Five particles on a line with contact forces, of masses 3, 3, 3, 1 and 1

In the 1D continuum (ħ = 1), five particles with masses 3, 3, 3, 1 and 1 have
H = p₁²/6 + p₂²/6 + p₃²/6 + p₄²/2 + p₅²/2 − 4δ(x₁₄) − 4δ(x₁₅) − 4δ(x₂₄) − 4δ(x₂₅) − 4δ(x₃₄) − 4δ(x₃₅) − δ(x₄₅).
E is the bottom of the spectrum at zero total momentum, with no exchange symmetry imposed. Here xᵢⱼ = xᵢ − xⱼ.

Final and intermediate bounds are rounded outwards (lower ones down, upper ones up). Percentage gaps come from the printed bounds.

1. Pairs. If the momentum k is conjugate to a separation x, the lowest level of ak² − gδ(x) is −g²/(4a). A sum of such terms is at least the sum of their minima, and repulsions can be dropped. If each particle splits its kinetic energy equally among its attractive pairs, they get a = 5/24, 5/24, 5/24, 5/24, 5/24, 5/24, 1/4, and E ≥ −(6·16/(5/24) + 1/(1/4))/4 = −116.2.

2. Local energy. The kinks of ψ = exp(−(1/2)(6|x₁₄| + 6|x₁₅| + 6|x₂₄| + 6|x₂₅| + 6|x₃₄| + 6|x₃₅| + |x₄₅|)) cancel every δ. With the particles in a given order, ψ decays along each gap at a rate that sums the coefficients across it. Let Q = Σ (change of rate at a particle)²/(its mass). With rates in units of 1/2, Hψ/ψ = −(1/8)Q. Up to symmetry, with relative multiplicities marked ×, the orders are
12345 (×2): rates 12, 24, 36, 19; Q = 12²/3 + 12²/3 + 12²/3 + 17² + 19² = 794
12435 (×2): rates 12, 24, 19, 19; Q = 12²/3 + 12²/3 + 5² + 19² = 482
12453 (×2): rates 12, 24, 19, 12; Q = 12²/3 + 12²/3 + 5² + 7² + 12²/3 = 218
14235 (×2): rates 12, 19, 19, 19; Q = 12²/3 + 7² + 19² = 458
14253: rates 12, 19, 19, 12; Q = 12²/3 + 7² + 7² + 12²/3 = 194
41235: rates 19, 19, 19, 19; Q = 19² + 19² = 722
By Barta's inequality the worst order, 12345, gives E ≥ −(1/8)·794 = −99.25.

3. The same ψ as a trial state. An order's weight is its relative multiplicity (1 unless marked) over the product of its rates:
Σ weights = 2/196992 + 2/103968 + 2/65664 + 2/82308 + 1/51984 + 1/130321 ≤ 0.00011106,
Σ weights·Q = 1588/196992 + 964/103968 + 436/65664 + 916/82308 + 194/51984 + 722/130321 ≥ 0.044374,
so E ≤ −(1/8)·0.044374/0.00011106 ≤ −49.94.

Result: −99.25 ≤ E ≤ −49.94. Relative to the trial state's total binding, 49.94, the gaps are 133% (equal shares) and 98.7% (local energy). Orders equivalent to 12345 hold 9.1% of ψ², and those equivalent to 12453, with the largest weight, hold 27.4%.

The same argument bounds each pair of fragments. Their largest Q add up to one of these values, each shown for one split:
2345 and 1: 12²/3 + 12²/3 + 11² + 13² = 386
1235 and 4: 6²/3 + 6²/3 + 6²/3 + 18² = 360
345 and 12: 12²/3 + 5² + 7² = 122
235 and 14: 6²/3 + 6²/3 + 12² + 6²/3 + 6² = 216
123 and 45: 1² + 1² = 2
So the break-up threshold is at least −(1/8)·386 = −48.25, and the cluster is bound by at least 1.69.

Second case. Five particles with masses 3, 3, 3, 1 and 1 have
H = p₁²/6 + p₂²/6 + p₃²/6 + p₄²/2 + p₅²/2 − 4δ(x₁₂) − 4δ(x₁₃) − 2δ(x₁₄) − 2δ(x₁₅) − 4δ(x₂₃) − 2δ(x₂₄) − 2δ(x₂₅) − 2δ(x₃₄) − 2δ(x₃₅) + δ(x₄₅).

1. Pairs. If each particle splits its kinetic energy equally among its attractive pairs, they get a = 1/12, 1/12, 5/24, 5/24, 1/12, 5/24, 5/24, 5/24, 5/24, and E ≥ −(3·16/(1/12) + 6·4/(5/24))/4 = −172.8.

2. Local energy. The kinks of ψ = exp(−(1/2)(12|x₁₂| + 12|x₁₃| + 3|x₁₄| + 3|x₁₅| + 12|x₂₃| + 3|x₂₄| + 3|x₂₅| + 3|x₃₄| + 3|x₃₅| − |x₄₅|)) cancel every δ. With rates in units of 1/2, Hψ/ψ = −(1/8)Q. Up to symmetry, with relative multiplicities marked ×, the orders are
12345 (×2): rates 30, 36, 18, 8; Q = 30²/3 + 6²/3 + 18²/3 + 10² + 8² = 584
12435 (×2): rates 30, 36, 32, 8; Q = 30²/3 + 6²/3 + 4² + 24²/3 + 8² = 584
12453 (×2): rates 30, 36, 32, 30; Q = 30²/3 + 6²/3 + 4² + 2² + 30²/3 = 632
14235 (×2): rates 30, 32, 32, 8; Q = 30²/3 + 2² + 24²/3 + 8² = 560
14253: rates 30, 32, 32, 30; Q = 30²/3 + 2² + 2² + 30²/3 = 608
41235: rates 8, 32, 32, 8; Q = 8² + 24²/3 + 24²/3 + 8² = 512
By Barta's inequality the worst order, 12453, gives E ≥ −(1/8)·632 = −79.

3. The same ψ as a trial state.
Σ weights = 2/155520 + 2/276480 + 2/1036800 + 2/245760 + 1/921600 + 1/65536 ≤ 0.000046505,
Σ weights·Q = 1168/155520 + 1168/276480 + 1264/1036800 + 1120/245760 + 608/921600 + 512/65536 ≥ 0.025983,
so E ≤ −(1/8)·0.025983/0.000046505 ≤ −69.83.

Result: −79 ≤ E ≤ −69.83. Relative to the trial state's total binding, 69.83, the gaps are 147% (equal shares) and 13.1% (local energy). Orders equivalent to 12453 hold 4.1% of ψ², and those equivalent to 41235, with the largest weight, hold 32.8%.

The same argument bounds each pair of fragments. Their largest Q (0 for one without attraction) add up to one of these values, each shown for one split:
2345 and 1: 18²/3 + 1² + 1² + 18²/3 = 218
1235 and 4: 27²/3 + 3²/3 + 3² + 27²/3 = 498
345 and 12: 6²/3 + 4² + 2² + 12²/3 + 12²/3 = 128
235 and 14: 15²/3 + 15²/3 + 3²/3 + 3² = 162
123 and 45: 24²/3 + 24²/3 = 384
So the break-up threshold is at least −(1/8)·498 = −62.25, and the cluster is bound by at least 7.58.

Third case. Five particles with masses 3, 3, 3, 1 and 1 have
H = p₁²/6 + p₂²/6 + p₃²/6 + p₄²/2 + p₅²/2 − 2δ(x₁₄) − 2δ(x₁₅) − 2δ(x₂₄) − 2δ(x₂₅) − 2δ(x₃₄) − 2δ(x₃₅) + δ(x₄₅).

1. Pairs. If each particle splits its kinetic energy equally among its attractive pairs, they get a = 1/4, 1/4, 1/4, 1/4, 1/4, 1/4, and E ≥ −(6·4/(1/4))/4 = −24.

2. Local energy. The kinks of ψ = exp(−(1/2)(3|x₁₄| + 3|x₁₅| + 3|x₂₄| + 3|x₂₅| + 3|x₃₄| + 3|x₃₅| − |x₄₅|)) cancel every δ. With rates in units of 1/2, Hψ/ψ = −(1/8)Q. Up to symmetry, with relative multiplicities marked ×, the orders are
12345 (×2): rates 6, 12, 18, 8; Q = 6²/3 + 6²/3 + 6²/3 + 10² + 8² = 200
12435 (×2): rates 6, 12, 8, 8; Q = 6²/3 + 6²/3 + 4² + 8² = 104
12453 (×2): rates 6, 12, 8, 6; Q = 6²/3 + 6²/3 + 4² + 2² + 6²/3 = 56
14235 (×2): rates 6, 8, 8, 8; Q = 6²/3 + 2² + 8² = 80
14253: rates 6, 8, 8, 6; Q = 6²/3 + 2² + 2² + 6²/3 = 32
41235: rates 8, 8, 8, 8; Q = 8² + 8² = 128
By Barta's inequality the worst order, 12345, gives E ≥ −(1/8)·200 = −25.

3. The same ψ as a trial state.
Σ weights = 2/10368 + 2/4608 + 2/3456 + 2/3072 + 1/2304 + 1/4096 ≤ 0.0025349,
Σ weights·Q = 400/10368 + 208/4608 + 112/3456 + 160/3072 + 32/2304 + 128/4096 = 553/2592 ≥ 0.21334,
so E ≤ −(1/8)·0.21334/0.0025349 ≤ −10.52.

Result: −24 ≤ E ≤ −10.52. Relative to the trial state's total binding, 10.52, the gaps are 128% (equal shares) and 138% (local energy). Orders equivalent to 12345 hold 7.6% of ψ², and those equivalent to 14235, with the largest weight, hold 25.7%.

The same argument bounds each pair of fragments. Their largest Q (0 for one without attraction) add up to one of these values, each shown for one split:
2345 and 1: 6²/3 + 6²/3 + 7² + 5² = 98
1235 and 4: 3²/3 + 3²/3 + 3²/3 + 9² = 90
345 and 12: 6²/3 + 4² + 2² = 32
235 and 14: 3²/3 + 3²/3 + 6² + 3²/3 + 3² = 54
123 and 45: 0
So the break-up threshold is at least −(1/8)·98 = −12.25, which is too low for −10.52 to prove binding.